A sum of squares for the cluster model in a field on an infinite chain

Each site has a spin ½ with Pauli matrices X, Y, Z, and a string is a product of these. H is the sum of h over all shifts of the site numbers. Enclose the ground-state energy per site, e₀, for
  (a) h = −Z₁X₂Z₃ − Y₁
  (b) h = −3Z₁X₂Z₃ − 2Y₁

Bounds are rounded outwards (lower ones down, upper ones up). Unless stated otherwise, percentages come from the rounded numbers as printed.

(a) Giving each term its own lowest eigenvalue, e₀ ≥ −2. The aim is to write the energy as a constant plus squares A†A, whose means cannot be negative. H is unchanged by shifts. Average the ground state over them, and write ≃ between operators that then have equal means. In A†A, two strings with real coefficients leave a cross term only if they commute, and a relative factor i reverses that. Take
  A₁ = 5 − 10Z₁X₂Z₃ + Z₂X₃Z₄ + Y₂ − 2Y₃ − Y₄ − 3iZ₁X₂X₃ + 4iZ₁Z₂Z₃ + 2iZ₂X₃X₄ − iX₂X₃Z₄ − iZ₂Z₃Z₄ + 3Z₁Y₂Y₃Z₄
    A₁†A₁ = 172 − 90Z₁X₂Z₃ − 60Z₂X₃Z₄ − 68Y₂ − 82Y₃ − 14Y₄ + 12Z₁Y₂Y₃Z₄ + 8Z₁X₂Z₃Y₄ − 6Z₁Y₃Z₄ + 14Z₁Y₂Z₄ + 18Y₂Y₃ − 6Y₂Y₄ + 10Z₁Z₂X₃ − 6X₂X₃X₄ + 6X₂Z₃Z₄ + 8Y₃Y₄ − 10Z₂Z₃X₄ − 2Z₁Z₄ ≃ 172 − 150Z₁X₂Z₃ − 164Y₁ + 12Z₁Y₂Y₃Z₄ + 8Z₁X₂Z₃Y₄ − 6Z₁Y₃Z₄ + 14Z₁Y₂Z₄ + 26Y₁Y₂ − 6Y₁Y₃ − 6X₁X₂X₃ + 6X₁Z₂Z₃ − 2Z₁Z₄
  A₂ = 4Z₁X₂Z₃ − 3Y₁ + 3Y₂ − 2iZ₁Z₂Z₃ − iZ₂X₃X₄ − 3iX₂X₃Z₄ − iZ₂Z₃Z₄ − 3Z₁Y₂Y₃Z₄
    A₂†A₂ = 58 − 16Y₂ + 6Z₁Y₃Z₄ − 8Z₁Y₂Z₄ − 42Z₂X₃Z₄ − 18Y₁Y₂ − 12X₁Z₂Z₃ + 12Z₁X₂Z₃ + 6X₂X₃X₄ + 6X₂Z₃Z₄ − 12Z₁Y₂Y₃Z₄ + 4Z₁Z₄ + 6Y₂Y₄ − 2Y₃Y₄ − 6Z₁X₂Z₃Y₄ − 6Y₂Y₃ ≃ 58 − 16Y₁ + 6Z₁Y₃Z₄ − 8Z₁Y₂Z₄ − 30Z₁X₂Z₃ − 26Y₁Y₂ − 6X₁Z₂Z₃ + 6X₁X₂X₃ − 12Z₁Y₂Y₃Z₄ + 4Z₁Z₄ + 6Y₁Y₃ − 6Z₁X₂Z₃Y₄
Let W = A₁†A₁ + A₂†A₂, and compare it with the energy term by term:
operator | coefficient in W | in 180h
Z₁X₂Z₃ | −150 − 30 = −180 | −180
Y₁ | −164 − 16 = −180 | −180
Z₁Y₂Y₃Z₄ | 12 − 12 = 0 | 0
Z₁X₂Z₃Y₄ | 8 − 6 = 2 | 0
Z₁Y₃Z₄ | −6 + 6 = 0 | 0
Z₁Y₂Z₄ | 14 − 8 = 6 | 0
Y₁Y₂ | 26 − 26 = 0 | 0
Y₁Y₃ | −6 + 6 = 0 | 0
X₁X₂X₃ | −6 + 6 = 0 | 0
X₁Z₂Z₃ | 6 − 6 = 0 | 0
Z₁Z₄ | −2 + 4 = 2 | 0
1 | 172 + 58 = 230 | 0
So 180h ≃ W − 230 − 2Z₁X₂Z₃Y₄ − 6Z₁Y₂Z₄ − 2Z₁Z₄. As ⟨W⟩ ≥ 0 and no string's mean exceeds 1 in size, e₀ ≥ (−230 − 2 − 6 − 2)/180 = −4/3 ≥ −1.3334.

For an upper bound, start from the uniform mixture with Z₁X₂Z₃ = Z₂X₃Z₄ = 1, repeated every two sites. With c = cos θ and s = sin θ, U = exp(iθG/2) has U†PU = cP + i·sPG if P anticommutes with G. Apply U, with all its repeats, in turn for
  G = Z₁Z₂Z₃, c₁ = 24/25, s₁ = −7/25
  G = Z₂Z₃Z₄, c₂ = 24/25, s₂ = −7/25
Only products of the fixed strings have nonzero means in the starting state, so ⟨Z₁X₂Z₃⟩ = c₁c₂² = 13824/15625, ⟨Y₁⟩ = −c₁²s₂ = 4032/15625, ⟨Z₂X₃Z₄⟩ = c₁²c₂ = 13824/15625, ⟨Y₂⟩ = −s₁c₂² = 4032/15625. The terms of h and of its shift by 1 give e₀ ≤ [−13824/15625 − 4032/15625 − 13824/15625 − 4032/15625]/2 ≤ −1.1427.

Hence −1.3334 ≤ e₀ ≤ −1.1427, a gap of 17% of the trial energy's depth below the spectrum's mean (at 0). A ring of 12 sites gives −1.210 (uncertified). Of the unrounded lower bound's slack in that ring, in shares rounded to add up, the squares in turn hold 29%, 36%, and the leftover terms 35%.

(b) Term by term, e₀ ≥ −5. Average as before. Take
  A₁ = 4 − Y₁ − 6Z₂X₃Z₄ − 2Y₂ + 2iX₁X₂Z₃ + 2iZ₂Z₃Z₄ + 3Z₁Y₂Y₃Z₄
    A₁†A₁ = 74 − 8Y₁ − 48Z₂X₃Z₄ − 16Y₂ + 24Z₁Y₂Y₃Z₄ + 4Y₁Y₂ − 40Z₁X₂Z₃ − 24Y₃ − 8X₁Z₂Z₃ + 8X₂Z₃Z₄ − 12Z₁Y₃Z₄ ≃ 74 − 48Y₁ − 88Z₁X₂Z₃ + 24Z₁Y₂Y₃Z₄ + 4Y₁Y₂ − 12Z₁Y₃Z₄
  A₂ = Z₁X₂Z₃ − 2Z₂X₃Z₄ − iX₁X₂Z₃ − 4iZ₁Z₂Z₃ − 4iX₂X₃Z₄
    A₂†A₂ = 38 − 36Z₁Y₂Y₃Z₄ + 2Y₁ − 24Y₂ + 24Z₁Y₃Z₄ − 8Y₁Y₂ ≃ 38 − 36Z₁Y₂Y₃Z₄ − 22Y₁ + 24Z₁Y₃Z₄ − 8Y₁Y₂
Let W = 2A₁†A₁ + A₂†A₂:
operator | in W | in 60h
Z₁X₂Z₃ | 2·(−88) = −176 | −180
Y₁ | 2·(−48) − 22 = −118 | −120
Z₁Y₂Y₃Z₄ | 2·24 − 36 = 12 | 0
Y₁Y₂ | 2·4 − 8 = 0 | 0
Z₁Y₃Z₄ | 2·(−12) + 24 = 0 | 0
1 | 2·74 + 38 = 186 | 0
So 60h ≃ W − 186 − 4Z₁X₂Z₃ − 2Y₁ − 12Z₁Y₂Y₃Z₄. Thus e₀ ≥ (−186 − 4 − 2 − 12)/60 = −17/5 = −3.4.

For an upper bound, start from the uniform mixture with Z₁X₂Z₃ = Z₂X₃Z₄ = 1, repeated every two sites. Apply U, with all its repeats, in turn for
  G = Z₁Z₂Z₃, c₁ = 40/41, s₁ = −9/41
  G = Z₂Z₃Z₄, c₂ = 40/41, s₂ = −9/41
Then ⟨Z₁X₂Z₃⟩ = c₁c₂² = 64000/68921, ⟨Y₁⟩ = −c₁²s₂ = 14400/68921, ⟨Z₂X₃Z₄⟩ = c₁²c₂ = 64000/68921, ⟨Y₂⟩ = −s₁c₂² = 14400/68921. The terms of h and of its shift by 1 give e₀ ≤ [−3·(64000/68921) − 2·(14400/68921) − 3·(64000/68921) − 2·(14400/68921)]/2 ≤ −3.2036.

Hence −3.4 ≤ e₀ ≤ −3.2036, a gap of 6.1% of the trial energy's depth below the spectrum's mean (at 0). A ring of 12 sites gives −3.236. The squares hold 40%, 32%, and the leftover terms 28%.